Three proposed lower bounds for Pa³³⁺

In atomic units and in the continuum, 58 electrons around a fixed charge 91 have H = Σ (pᵢ²/2 − 91/rᵢ) + Σ 1/rᵢⱼ, with 1653 pairs. E is the lowest energy.
Test these claims.
(a) Two electrons in the bare 1s orbital repel by at least 208/5, from ⟨r₁₂⟩ = 5/208. Adding that to the bare shells, E ≥ −(8281/2)·(2 + 8/4 + 18/9 + 30/16) + 208/5.
(b) 1/rᵢⱼ ≥ 1/(rᵢ + rⱼ) ≥ (1/rᵢ + 1/rⱼ)/4 reduces the nuclear charge by 57/4, and filling shells gives E ≥ −76.75²·(2 + 8/4 + 18/9 + 30/16)/2.
(c) The shells hold 2, 8, 18, 30. Drop the repulsion within each shell, and let the lower shells screen the nucleus: E ≥ −2·91²/2 − 8·89²/8 − 18·81²/18 − 30·63²/32.

Final and intermediate bounds are rounded outwards (lower ones down, upper ones up) unless marked otherwise. Gaps come from the printed bounds.

1. A trial state. For this bound, take the filling 1s² 2p⁶ 2s² 3d¹⁰ 3s² 3p⁶ 4f¹⁴ 4s² 4p⁶ 4d⁸, which needn't be the atom's own. Average over determinants and drop exchange. By Newton's theorem each pair repels by at most ⟨1/r⟩ of its later member, so each subshell sees a point charge Z* and can be hydrogenic. Within a nodeless one there is a further factor 1 − C(4n, 2n)/16ⁿ, at most 5/8 for 1s, 0.73 for 2p, 0.78 for 3d and 0.81 for 4f. Some combination of hydrogenic 3d and 4d is orthogonal to the 3d already chosen, and serves as 4d with energy at most −Z*²/32; likewise for 2s, 3s, 3p, 4s and 4p.
1s²: Z* = 91 − 5/16 = 90.6875, energy −2·90.6875²/2 ≤ −8224
2p⁶: Z* = 91 − 2 − 2.5·0.73 = 87.175, energy −6·87.175²/8 ≤ −5699
2s²: Z* = 91 − 8 − 0.5 = 82.5, energy −2·82.5²/8 ≤ −1701
3d¹⁰: Z* = 91 − 10 − 4.5·0.78 = 77.49, energy −10·77.49²/18 ≤ −3335
3s²: Z* = 91 − 20 − 0.5 = 70.5, energy −2·70.5²/18 ≤ −552
3p⁶: Z* = 91 − 22 − 2.5 = 66.5, energy −6·66.5²/18 ≤ −1474
4f¹⁴: Z* = 91 − 28 − 6.5·0.81 = 57.735, energy −14·57.735²/32 ≤ −1458
4s²: Z* = 91 − 42 − 0.5 = 48.5, energy −2·48.5²/32 ≤ −147
4p⁶: Z* = 91 − 44 − 2.5 = 44.5, energy −6·44.5²/32 ≤ −371
4d⁸: Z* = 91 − 50 − 3.5 = 37.5, energy −8·37.5²/32 ≤ −351
The sum is −23312, and rounding up, E ≤ −23310.

2. A bound that holds. Without repulsion the levels −8281/(2n²) fill as 2, 8, 18, 30, so E ≥ −(8281/2)·(2 + 8/4 + 18/9 + 30/16) = −521703/16 ≥ −32610.

3. The claims.
(a) comes to −32570 (rounded down), and is sound. Bazley's projection gives Σ 1/rᵢⱼ ≥ (208/5)n↑n↓ for the 1s occupations, and avoiding it by a move to n = 4 costs 124215/32.
(b) comes to −23200 (rounded down), and is false: the trial state lies at least 110 below it. The second inequality is reversed: at the radii 1/91 and 16/91 its sides are 5.35 and 24.2.
(c) comes to about −26480, which the bounds here don't decide. The argument fails. A point charge at the nucleus can repel more than the electron that it stands for: 1/r₁₂ ≥ 1/r₂ fails whenever electron 1 is on the far side.

Result: −32570 ≤ E ≤ −23310. Relative to the trial state's total binding, 23310, the gaps are 39.9% (no repulsion) and 39.7% (claim (a)).